Replacing the long-range repulsion in a 12-dot piece of the triangular lattice by a short-range lower bound

The dots, with one orbital each, lie on a triangular grid:

 1   2           3
   4   5   6   7   8   9
        10  11  12

The 19 nearest-neighbour bonds are 1–2, 4–5–6–7–8–9, 10–11–12, 1–4, 2–4, 2–5, 3–7, 3–8, 5–10, 6–10, 6–11, 7–11, 7–12 and 8–12. The Hamiltonian is H = −t Σ hᵢⱼ + U Σ nᵢ↑nᵢ↓ + Σ Vᵢⱼnᵢnⱼ, where hᵢⱼ = Σσ (c†ᵢσ cⱼσ + h.c.) hops along a bond. Here t = 1 and U = 4, so energies are in units of t. The last sum has each pair of dots once. At r spacings apart, Vᵢⱼ is 1/r rounded to 0.01.

E₀ is the lowest energy of this finite extended Hubbard model with three electrons. How much of the repulsion can a short-range model keep, while staying below it as an operator?

Bounds are rounded outwards (lower ones down, upper ones up), and the uniform repulsion W is rounded down. Errors come from the printed numbers.

Up to one-body terms the repulsion is ½Σᵢⱼ Vᵢⱼnᵢnⱼ, with Vᵢᵢ = U. Some of its rows are:
dot 1: 4.00, 1.00, 0.25, 1.00, 0.58, 0.38, 0.28, 0.22, 0.18, 0.38, 0.29, 0.23
dot 2: 1.00, 4.00, 0.33, 1.00, 1.00, 0.58, 0.38, 0.28, 0.22, 0.50, 0.38, 0.29
dot 3: 0.25, 0.33, 4.00, 0.28, 0.38, 0.58, 1.00, 1.00, 0.58, 0.38, 0.50, 0.58
dot 4: 1.00, 1.00, 0.28, 4.00, 1.00, 0.50, 0.33, 0.25, 0.20, 0.58, 0.38, 0.28
dot 5: 0.58, 1.00, 0.38, 1.00, 4.00, 1.00, 0.50, 0.33, 0.25, 1.00, 0.58, 0.38
dot 6: 0.38, 0.58, 0.58, 0.50, 1.00, 4.00, 1.00, 0.50, 0.33, 1.00, 1.00, 0.58

Put xᵢ = nᵢ − ρᵢ, with ρ = (0.22, 0.29, 0.15, 0.29, 0.25, 0.27, 0.42, 0.3, 0.04, 0.18, 0.32, 0.27) rounded from the density of H's numerical ground state and adjusted so that Σxᵢ = 0; all eigenvalues below are on such neutral vectors. If V − W is positive semidefinite on them, dropping ½x·(V − W)x can only lower the energy. This is Onsager's argument, and it leaves the repulsion W and a one-body potential. The simpler model's ground state, tried in the full H, also gives an upper bound. A uniform on-site W can be as large as V's least eigenvalue, 2.620, whose charge pattern is (0.22, −0.24, −0.06, −0.24, 0.58, −0.36, 0.12, 0.15, −0.02, −0.28, 0.41, −0.28). With W = 2.62, the dropped term's mean in H's numerical ground state is spread over V's eigenvectors as follows.

eigenvalue v | ⟨x²⟩ along it | ½(v − 2.62)⟨x²⟩
2.620 | 0.2608 | 0.000
2.662 | 0.3055 | 0.006
2.742 | 0.2531 | 0.015
2.865 | 0.2420 | 0.030
2.955 | 0.2708 | 0.045
3.086 | 0.2284 | 0.053
3.172 | 0.2142 | 0.059
3.574 | 0.1974 | 0.094
3.612 | 0.1463 | 0.073
4.567 | 0.1347 | 0.131
5.847 | 0.0630 | 0.102

A small semidefinite program then chooses, for each of three ranges, a W that is positive semidefinite on neutral vectors and makes that mean nearly least, and V − W ⪰ 0 is checked exactly after rounding. The longest-ranged W is not shown. The table has each entry where some W isn't 0.

dot or pair | V | W on-site | W up to one bond
1 | 4.00 | 2.69 | 3.65
2 | 4.00 | 2.93 | 3.35
3 | 4.00 | 2.95 | 3.35
4 | 4.00 | 2.92 | 3.25
5 | 4.00 | 2.32 | 2.99
6 | 4.00 | 2.67 | 3.11
7 | 4.00 | 2.58 | 3.22
8 | 4.00 | 2.59 | 3.41
9 | 4.00 | 2.99 | 3.14
10 | 4.00 | 2.72 | 3.25
11 | 4.00 | 2.59 | 3.18
12 | 4.00 | 2.70 | 3.29
1–2 | 1.00 | 0 | 0.56
1–4 | 1.00 | 0 | 0.50
2–4 | 1.00 | 0 | 0.37
2–5 | 1.00 | 0 | 0.25
3–7 | 1.00 | 0 | 0.39
3–8 | 1.00 | 0 | 0.49
4–5 | 1.00 | 0 | 0.19
5–6 | 1.00 | 0 | 0.29
5–10 | 1.00 | 0 | 0.24
6–7 | 1.00 | 0 | 0.28
6–10 | 1.00 | 0 | 0.33
6–11 | 1.00 | 0 | 0.29
7–8 | 1.00 | 0 | 0.38
7–11 | 1.00 | 0 | 0.24
7–12 | 1.00 | 0 | 0.30
8–9 | 1.00 | 0 | 0.50
8–12 | 1.00 | 0 | 0.39
10–11 | 1.00 | 0 | 0.33
11–12 | 1.00 | 0 | 0.33

Each interacting model's energy is certified by Cholesky factorization in every spin sector, in about 0.09 s. The best determinant found gives −7.649, which is 0.157 above the last row's upper bound. Errors are measured from that bound, as shares of this correlation energy.

W | largest eigenvalue of V − W | dropped term's mean in H's state | Σ⟨nᵢ↑nᵢ↓⟩ in the simpler model | E₀ ≥ | E₀ ≤ | lower bound's error
none (Hartree) | 5.85 | 3.643 | 0.17 | −11.649 | −7.522 | 2448%
uniform on-site | 3.23 | 0.608 | 0.10 | −8.444 | −7.774 | 406%
on-site | 3.12 | 0.532 | 0.10 | −8.367 | −7.773 | 357%
up to one bond | 1.59 | 0.151 | 0.09 | −7.963 | −7.801 | 100%
up to two bonds | 0.34 | 0.056 | 0.08 | −7.863 | −7.806 | 36%
all of V | 0.00 | 0.000 | 0.08 | −7.807 | −7.806 | –

Cutting V off in the fluctuations x, while keeping the one-body potential, isn't safe. Taking U alone or U and the bonds' Vᵢⱼ as W leaves least eigenvalues of −1.38 and −1.53 in V − W, and gives energies of about −6.834 and −7.655, both above E₀.